Pairing of 13 active neutrons in the orbits above ²⁰⁸Pb: quasi-spin bounds

Above a frozen core, the model keeps five levels (g9/2, i11/2, j15/2, d5/2, s1/2) at ε = 0, 0.8, 1.4, 1.6, 2 MeV, with room for 5, 6, 8, 3, 1 time-reversed pairs. Of the 13 neutrons, one in d5/2 stays unpaired (seniority 1), and its fixed energy 1.6 is left out. With p_j pairs in level j, and S₊ = Σ S_j₊ creating a pair in any state,
H = 1.6 p₂ + 2.8 p₃ + 3.2 p₄ + 4 p₅ − G S₊S₋, G = 0.15 MeV.
Bound the lowest energy E in this sector.

Bounds are rounded outwards (lower ones down, upper ones up), and the terms that go into them to the safe side. Gaps come from the printed numbers, unless stated otherwise.

Blocking leaves Ω = 5, 6, 8, 2, 1 places for 6 pairs. The levels are quasi-spins 5/2, 3, 4, 1, 1/2, with S_j₊S_j₋ = p_j(Ω_j − p_j + 1). The Fermi sea p = (5, 1, 0, 0, 0) gives E ≤ 1.6 − 0.15·(5·1 + 1·6) = −0.05. The total quasi-spin is ≤ 11, so its Casimir gives S₊S₋ ≤ 6·17 = 102 and E ≥ 1.6 − 0.15·102 = −13.7. The state φ that attains 102 fills each level to 3/11, and has energy (3/11)·42.4 − 15.3 ≤ −3.73.

Pair vibrations (RPA). Close the lowest level, with five pairs and energy 0. Let b = S_j₋/√Ω_j above and S_j₊/√Ω_j below. Then b†b is at most the number of excitations and [b, b†] ≤ 1, so Bogoliubov's sum of squares for true bosons, if stable, still bounds H from below. Give the bosons the coupling 0.052, and bound the other 0.098 of G by the Casimir. The modes solve
5/z + 6/(1.6 − z) + 8/(2.8 − z) + 2/(3.2 − z) + 1/(4 − z) = 1/0.052.
At z = 0.861 the left side is at most 5.808 + 8.120 + 4.126 + 0.856 + 0.319 < 1/0.052, so this chemical potential is stable, and the root below that is ≤ 0.571. Its shift from the closed level gives the zero-point energy, and the extra pair counts at the chemical potential, so E ≥ 0 + 0.861 − (0.571 − 0) − 0.098·102 ≥ −9.71.

Cauchy–Schwarz. With weights w = 0.305, 0.292, 0.287, 0.082, 0.034 of sum 1, S₊S₋ ≤ Σ S_j₊S_j₋/w_j, so H ≥ Σ f_j(p_j) with convex f_j:
f₁ = −(0.15/0.305) p(6 − p), increments −2.46, −1.48, −0.49, 0.49, 1.48
f₂ = 1.6 p − (0.15/0.292) p(7 − p), increments −1.48, −0.45, 0.57, 1.60, 2.63, 3.65
f₃ = 2.8 p − (0.15/0.287) p(9 − p), increments −1.38, −0.34, 0.71, 1.75, 2.80, 3.85, 4.89, 5.94
f₄ = 3.2 p − (0.15/0.082) p(3 − p), increments −0.46, 3.20
f₅ = 4 p − (0.15/0.034) p(2 − p), increments −0.41
The 6 smallest increments end at −0.46 (next: −0.45) and give p = (3, 1, 1, 1, 0), so E ≥ −4.427 − 1.483 − 1.382 − 0.459 + 0 ≥ −7.76.

Two-level pieces. Write H as a sum of four pieces, each with one step of the spectrum and a share of G, so that E is at least the sum of their minima. With q pairs above level k, a piece is tridiagonal in q, for two quasi-spins that Perron–Frobenius makes maximal.
k | piece | quasi-spins | q | lowest ≥
1 | 1.6 q − 0.0855 S₊S₋ | 5/2, 17/2 | 1 to 6 | −2.611
2 | 1.2 q − 0.0615 S₊S₋ | 11/2, 11/2 | 0 to 6 | −3.828
3 | 0.4 q − 0.0015 S₊S₋ | 19/2, 3/2 | 0 to 3 | −0.128
4 | 0.8 q − 0.0015 S₊S₋ | 21/2, 1/2 | 0 to 1 | −0.145
Piece 1 has diagonal (−0.281, −0.22, 0.183, 0.928, 2.015, 3.444) and off-diagonal −0.0855·(√160, √360, √504, √520, √360). Shifted by 2.611, its pivots are 2.33, 1.89, 1.40, 0.909, 0.444, 0.12 > 0.
Piece 3 has diagonal (−0.126, 0.283, 0.698, 1.119) and off-diagonal −0.0015·(√252, √300, √192). Shifted by 0.128, its pivots are 0.00200, 0.128, 0.821, 1.2 > 0.
Piece 4 has diagonal (−0.144, 0.671) and off-diagonal −0.0015·(√96). Shifted by 0.145, its pivots are 0.00100, 0.60 > 0.
Summing all four, E ≥ −6.72.

Barta. No off-diagonal element of H is positive, so E is at least the least local energy Hψ/ψ of any ψ > 0. With the amplitude Π x_j^p_j on each placement of the 6 pairs, Hψ/ψ = Σ 2ε_j p_j − G[6 + (Σ p_j/x_j)(Σ (Ω_j − p_j) x_j)]. For x = 1, 0.551, 0.409, 0.376, 0.323, the five lowest of the 109 fillings p and the highest are
(0, 6, 0, 0, 0): 9.6 − 0.15·(6 + 10.89·9.347) ≥ −6.57
(5, 1, 0, 0, 0): 1.6 − 0.15·(6 + 6.8149·7.102) ≥ −6.56
(0, 0, 3, 2, 1): 18.8 − 0.15·(6 + 15.751·10.351) ≥ −6.56
(0, 0, 4, 2, 0): 17.6 − 0.15·(6 + 15.0992·10.265) ≥ −6.55
(0, 0, 5, 1, 0): 17.2 − 0.15·(6 + 14.885·10.232) ≥ −6.55
(3, 0, 0, 2, 1): 10.4 − 0.15·(6 + 11.416·8.578) ≥ −5.19
So E ≥ −6.57.

The projected BCS state (S₁₊ + 0.56 S₂₊ + 0.4 S₃₊ + 0.36 S₄₊ + 0.3 S₅₊)⁶|blocked⟩/6! has a squared norm of about 143, the t⁶ coefficient of (1 + t)⁵ (1 + 0.3136 t)⁶ (1 + 0.16 t)⁸ (1 + 0.1296 t)² (1 + 0.09 t). It has ⟨p⟩ ≈ 2.80, 1.62, 1.24, 0.256, 0.0918 and, from unrounded values, Σ 2ε_j⟨p_j⟩ ≤ 7.23518 and ⟨S₊S₋⟩ ≥ 87.59292, so E ≤ 7.23518 − 0.15·87.59292 ≤ −5.9037. Barta's least and greatest local energies Hψ/ψ for a converged ψ > 0 (109 components, 20 ms) give −5.9081 ≤ E ≤ −5.9080, with ⟨p⟩ ≈ 2.81, 1.64, 1.21, 0.253, 0.0912. That upper bound is a gain of 5.858 MeV on the sea, of which this projected state misses 0.073%.

The column G = 0.15 gives the gap from each lower bound above to −5.9080, as a share of that gain. The other two use their own gains, and retuned, unrounded bounds.
method | G = 0.0375 | G = 0.15 | G = 0.6 | time
Casimir | 1643% | 133% | 21% | <1 ms
bosons | 21% | 65% | 12% | 0.1 s
Cauchy–Schwarz | 227% | 32% | 20% | 80 ms
two-level pieces | 234% | 14% | 0.70% | 0.1 s
Barta | 179% | 11% | 0.35% | 40 ms